Inner projections for two particles on a 3-sphere, with softened dipolar repulsion

Two spin-½ fermions on the surface of a 3-sphere in ℝ⁴ have H = −½(∇₁² + ∇₂²) + V, with V = 30/(1 + r³) along the chord r, for unit radius. E is the second level of symmetry ³D°, whose states are functions of r times (x₁y₂ − x₂y₁)(z₁ + z₂) + (x₁z₂ − x₂z₁)(y₁ + y₂).

Bounds are rounded outwards (lower ones down, upper ones up). Gaps come from the printed numbers.

Write the state as f(r) times the free state with orbital momenta 1 and 2. On f, H = 11/2 + K + V, and means ⟨…⟩ have the weight r⁴(4 − r²)^(5/2) on [0, 2]. Here Krᵏ = ¼k(k + 10) rᵏ − k(k + 3) rᵏ⁻², so Kr² = −10 + 6r² and Kr³ = −18r + (39/4)r³. Its levels are 0, 6, 14, 24, 36, … ⟨Krᵏ⟩ = 0 and ⟨r⟩ = μ = (8192/2079)/π ≈ 1.254254 give ⟨r²⟩ = 5/3, ⟨r³⟩ = (24/13)μ, ⟨r⁴⟩ = 10/3, ⟨r⁵⟩ = (256/65)μ, ⟨r⁶⟩ = 15/2, ⟨r⁷⟩ = (2048/221)μ, ⟨r⁸⟩ = 55/3 and ⟨r⁹⟩ = (98304/4199)μ.

Schwarz's inequality gives V ≥ |g⟩⟨g|/⟨g²/V⟩ for any g. Choosing g = (K − ε)f makes this weaker repulsion solvable: it lifts as many of K's levels above ε as the quadratic form G = ⟨fg⟩ + ⟨g²/V⟩ has negative directions. Try f = 1 − (3/5)r², with Kf = 6 − (18/5)r² and 1/V = (1 + r³)/30:
⟨f²⟩ = ⟨1 − (6/5)r² + (9/25)r⁴⟩ = 1 − 2 + 6/5 = 1/5
⟨(1 + r³)f²⟩ = ⟨1 − (6/5)r² + r³ + (9/25)r⁴ − (6/5)r⁵ + (9/25)r⁷⟩ = 1/5 + (504/1105)μ.
So G ≈ 0.025736(ε − 6)² − 0.20000(ε − 6), negative from 6.000 to 13.771. Hence E − 11/2 ≥ 13.771.

At ε = 16.47, two of three levels must be lifted:
f = 1 − 1.59r² + 0.7379r³
g = −0.57 − 13.2822r + 16.6473r² − 4.958688r³
⟨fg⟩ ≈ −0.2427
⟨g²/V⟩ ≈ 0.1535;
f = 1 − 4.069r² + 2.381r³
g = 24.22 − 42.858r + 42.60243r² − 16.00032r³
⟨fg⟩ ≈ −3.51180
⟨g²/V⟩ ≈ 3.51136.
G ≈ [[−0.0892, −4.84×10⁻⁶], [−4.84×10⁻⁶, −0.00044]] is negative definite, so E − 11/2 ≥ 16.47. Bazley's projection on 2, 3, 4, 8 and 16 of K's eigenfunctions gives 14.000, 16.684, 16.7744, 16.77969624 and 16.779696640.

Building f from the first n of 1, r², r³, …, with Rayleigh–Ritz in the same, encloses E − 11/2. Gaps are relative to V's shift of this level, about 10.8.
n | lower | upper | gap | time
3 | 16.47 | 17.13 | 6.1% | 20 ms
4 | 16.770 | 16.785 | 0.14% | 20 ms
6 | 16.7796926 | 16.7796973 | 4.4×10⁻⁵% | 40 ms
8 | 16.77969622 | 16.77969670 | 4.4×10⁻⁶% | 40 ms
12 | 16.77969664030 | 16.77969664047 | 1.6×10⁻⁹% | 70 ms
So 22.27969664030 ≤ E ≤ 22.27969664047.